Pairing of 30 active spin-½ fermions in an evenly spaced ladder of 10-fold levels: quasi-spin bounds

The model keeps four levels at ε = 0, 1, 2, 3 (in model units), with room for Ω = 5, 5, 5, 5 time-reversed pairs. All 30 spin-½ fermions are paired (seniority 0). With p_j pairs in level j, and S₊ = Σ S_j₊ creating a pair in any state,
H = 2 p₂ + 4 p₃ + 6 p₄ − G S₊S₋, G = 0.25.
Bound the lowest energy E in this sector.

Bounds are rounded outwards (lower ones down, upper ones up), and the terms that go into them to the safe side. Gaps come from the printed numbers, unless stated otherwise.

The levels are quasi-spins 5/2, 5/2, 5/2, 5/2, with S_j₊S_j₋ = p_j(Ω_j − p_j + 1). The Fermi sea p = (5, 5, 5, 0) gives E ≤ 30 − 0.25·(5·1 + 5·1 + 5·1) = 26.25. The total quasi-spin is ≤ 10, so its Casimir gives S₊S₋ ≤ 15·6 = 90 and E ≥ 30 − 0.25·90 = 7.5. The state φ that attains 90 fills each level to 3/4, and has energy (3/4)·60 − 22.5 ≤ 22.50.

Pair vibrations (RPA). Close the lowest three levels, with 15 pairs and energy 30. Let b = S_j₋/√Ω_j above and S_j₊/√Ω_j below. Then b†b is at most the number of excitations and [b, b†] ≤ 1, so Bogoliubov's sum of squares for true bosons, if stable, still bounds H from below. Give the bosons the coupling 0.078, and bound the other 0.172 of G by the Casimir. The modes solve
5/z + 5/(z − 2) + 5/(z − 4) + 5/(6 − z) = 1/0.078.
At z = 4.91 the left side is at most 1.0184 + 1.7183 + 5.4946 + 4.5872 < 1/0.078, so this chemical potential is stable, and the roots below that are ≤ 0.308, 2.401 and 4.91. Their shifts from the closed levels give the zero-point energy, so E ≥ 30 − (0.308 − 0) − (2.401 − 2) − (4.91 − 4) − 0.172·90 ≥ 12.90.

Cauchy–Schwarz. Here the hole ordering S₊S₋ = S₋S₊ + 10 does better. With weights w = 0.18, 0.24, 0.27, 0.31 of sum 1, S₋S₊ ≤ Σ S_j₋S_j₊/w_j, so H ≥ Σ f_j(p_j) − 2.5 with convex f_j:
f₁ = −(0.25/0.18)(p + 1)(5 − p), increments −4.17, −1.39, 1.39, 4.17, 6.94
f₂ = 2 p − (0.25/0.24)(p + 1)(5 − p), increments −1.13, 0.96, 3.04, 5.13, 7.21
f₃ = 4 p − (0.25/0.27)(p + 1)(5 − p), increments 1.22, 3.07, 4.93, 6.78, 8.63
f₄ = 6 p − (0.25/0.31)(p + 1)(5 − p), increments 3.58, 5.19, 6.81, 8.42, 10.03
The 15 smallest increments end at 6.81 (next: 6.94) and give p = (4, 4, 4, 3), so E ≥ −6.945 + 2.791 + 11.37 + 11.548 − 2.5 ≥ 16.26.

Two-level pieces. Write H as a sum of three pieces, each with one step of the spectrum and a share of G, so that E is at least the sum of their minima. With q pairs above level k, a piece is tridiagonal in q, for two quasi-spins that Perron–Frobenius makes maximal.
k | piece | quasi-spins | q | lowest ≥
1 | 2 q − 0.0375 S₊S₋ | 5/2, 15/2 | 10 to 15 | 17.381
2 | 2 q − 0.0975 S₊S₋ | 5, 5 | 5 to 10 | 4.365
3 | 2 q − 0.115 S₊S₋ | 15/2, 5/2 | 0 to 5 | −4.409
Piece 1 has diagonal (17.5625, 19.6375, 21.8625, 24.2375, 26.7625, 29.4375) and off-diagonal −0.0375·(√275, √384, √351, √224, √75). Shifted by −17.381, its pivots are 0.182, 0.126, 0.190, 4.25, 9.31, 12 > 0.
Piece 2 has diagonal (6.1, 7.32, 8.93, 10.93, 13.32, 16.1) and off-diagonal −0.0975·(√300, √504, 24, √504, √300). Shifted by −4.365, its pivots are 1.74, 1.31, 0.911, 0.556, 0.331, 3.1 > 0.
Piece 3 has diagonal (−1.725, −1.795, −1.405, −0.555, 0.755, 2.525) and off-diagonal −0.115·(√75, √224, √351, √384, √275). Shifted by 4.409, its pivots are 2.68, 2.24, 1.68, 1.10, 0.538, 0.17 > 0.
Summing all three, E ≥ 17.33.

Barta. No off-diagonal element of H is positive, so E is at least the least local energy Hψ/ψ of any ψ > 0. With the amplitude Π x_j^p_j on each placement of the 15 pairs, Hψ/ψ = Σ 2ε_j p_j − G[15 + (Σ p_j/x_j)(Σ (Ω_j − p_j) x_j)]. For x = 1, 0.776, 0.552, 0.328, the five lowest of the 56 fillings p and the highest are
(0, 5, 5, 5): 60 − 0.25·(15 + 30.746·5) ≥ 17.81
(5, 0, 5, 5): 50 − 0.25·(15 + 29.302·3.88) ≥ 17.82
(5, 5, 0, 5): 40 − 0.25·(15 + 26.688·2.76) ≥ 17.83
(5, 5, 5, 0): 30 − 0.25·(15 + 20.502·1.64) ≥ 17.84
(1, 4, 5, 5): 58 − 0.25·(15 + 30.457·4.776) ≥ 17.88
(3, 5, 5, 2): 42 − 0.25·(15 + 24.599·2.984) ≥ 19.89
So E ≥ 17.81.

The projected BCS state (S₁₊ + 0.74 S₂₊ + 0.5 S₃₊ + 0.3 S₄₊)¹⁵|0⟩/15! has a squared norm of about 0.00516, the t¹⁵ coefficient of (1 + t)⁵ (1 + 0.5476 t)⁵ (1 + 0.25 t)⁵ (1 + 0.09 t)⁵. It has ⟨p⟩ ≈ 4.61, 4.32, 3.68, 2.40 and, from unrounded values, Σ 2ε_j⟨p_j⟩ ≤ 37.72837 and ⟨S₊S₋⟩ ≥ 76.0004, so E ≤ 37.72837 − 0.25·76.0004 ≤ 18.7283. Barta's least and greatest local energies Hψ/ψ for a converged ψ > 0 (56 components, 10 ms) give 18.7221 ≤ E ≤ 18.7222, with ⟨p⟩ ≈ 4.61, 4.32, 3.66, 2.41. That upper bound is a gain of 7.5278 on the sea, of which this projected state misses 0.081%.

The column G = 0.25 gives the gap from each lower bound above to 18.7222, as a share of that gain. The other two use their own gains, and retuned, unrounded bounds.
method | G = 0.0625 | G = 0.25 | G = 1 | time
Casimir | 3178% | 149% | 23% | <1 ms
bosons | 18% | 77% | 14% | 70 ms
Cauchy–Schwarz | 2.7% | 33% | 21% | 40 ms
two-level pieces | 157% | 18% | 0.78% | 30 ms
Barta | 262% | 12% | 0.43% | 30 ms